The best order of 7 unequal ions in a linear harmonic trap

7 classical particles move on the x axis: 6 of kind A (charge q = 1, trap energy 1.5x²) and 1 of kind B (charge q = 1, trap energy 2x²). A pair at distance r adds qq′/r. Find the order in the ground state, and enclose its energy E₀.

Bounds, including the cost of other orders, are rounded outwards (lower ones down, upper ones up) after allowing for numerical error, which can move even a round value, and the closest rival's energy is rounded down and its slack up. Percentages come from the printed bounds.

Clusters first. Write each trap energy as kx²/2. The k total 22, so Lagrange's identity bounds the trap energy below by Σ_pairs kk′r²/44, and each pair can be minimized alone.
pair | number | energy | best r | minimum
AA | 15 | (9/44)r² + 1/r | 1.347 | 1.1135
AB | 6 | (3/11)r² + 1/r | 1.224 | 1.2256
So E₀ ≥ 24.05. The sum of a triple's three such pair energies has the minimum (certified as below) AAA 3.727 (×20), ABA 3.860 (×15). Each pair lies in 5 triples, and dividing the total by 5 gives E₀ ≥ 26.48. The 35 clusters of 4, divided by 10, give 28.60. The 21 clusters of 5, divided by 10, give 30.15.

In a fixed order each pair energy is convex in x′ − x, so it lies above its tangent at trial positions, a constant force qq′/r². The particles then decouple. With G the net force on one from the others, minimizing kx²/2 − Gx gives E ≥ E_trial − Σ (kx − G)²/(2k) for that whole order. Take AAABAAA at −1.56, −0.98, −0.48, 0, 0.48, 0.98, 1.56. For each later particle, a row gives the distance, the pair energy and the force on that particle.
A₁ | 0.58, 1.7241, 2.973 | 1.08, 0.9259, 0.857 | 1.56, 0.641, 0.411 | 2.04, 0.4902, 0.24 | 2.54, 0.3937, 0.155 | 3.12, 0.3205, 0.103
A₂ | 0.5, 2, 4 | 0.98, 1.0204, 1.041 | 1.46, 0.6849, 0.469 | 1.96, 0.5102, 0.26 | 2.54, 0.3937, 0.155
A₃ | 0.48, 2.0833, 4.34 | 0.96, 1.0417, 1.085 | 1.46, 0.6849, 0.469 | 2.04, 0.4902, 0.24
B₄ | 0.48, 2.0833, 4.34 | 0.98, 1.0204, 1.041 | 1.56, 0.641, 0.411
A₅ | 0.5, 2, 4 | 1.08, 0.9259, 0.857
A₆ | 0.58, 1.7241, 2.973
particle | G | kx | slack
A₁ | −4.739 | −4.68 | 0.00058
A₂ | −2.952 | −2.94 | 2.4×10⁻⁵
A₃ | −1.277 | −1.44 | 0.0044
B₄ | 0 | 0 | 0
A₅ | 1.277 | 1.44 | 0.0044
A₆ | 2.952 | 2.94 | 2.4×10⁻⁵
A₇ | 4.739 | 4.68 | 0.00058
The rows' pair energies sum to 4.4954 + 4.6092 + 4.3001 + 3.7447 + 2.9259 + 1.7241, and the trap adds 10.8732. The minimum for AAABAAA is therefore in [32.662, 32.673].

trial for AAABAAA | lower | upper | gap/E₀
equal spacing 0.5 from −1.5, matched to the equilibrium | 31.4 | 32.9 | 4.6%
equilibrium rounded to 0.1 | 32.51 | 32.70 | 0.58%
equilibrium rounded to 0.01 | 32.662 | 32.673 | 0.034%
equilibrium rounded to 0.001 | 32.67190 | 32.67213 | 0.00070%
Measured from the final upper bound, the cluster bounds leave 26%, 19%, 12% and 7.7%.

The closest rival, AAAABAA, taken at −1.577, −0.996, −0.495, −0.023, 0.444, 0.956, 1.543, has the unbalanced forces −0.003, 0.01, −0.015, −0.008, 0.028, −0.019, 0.008, so it can't go below its energy less its slack, 32.777 − 0.001 = 32.776. Certifying all 4 orders (up to reflection) at their equilibria, in interval arithmetic, took under 0.01 s.
rank | order | spacings | E, at least
1 | AAABAAA | 0.58, 0.50, 0.48, 0.48, 0.50, 0.58 | 32.67211
2 | AAAABAA | 0.58, 0.50, 0.47, 0.47, 0.51, 0.59 | 32.777
3 | AAAAABA | 0.58, 0.50, 0.47, 0.47, 0.48, 0.60 | 33.116
4 | AAAAAAB | 0.58, 0.50, 0.47, 0.46, 0.48, 0.52 | 33.77
The first equilibrium's energy is at most 32.67212. So 32.67211 ≤ E₀ ≤ 32.67212, and the ground state is AAABAAA. Any inequivalent order costs at least 0.10 more, about 0.31% of E₀.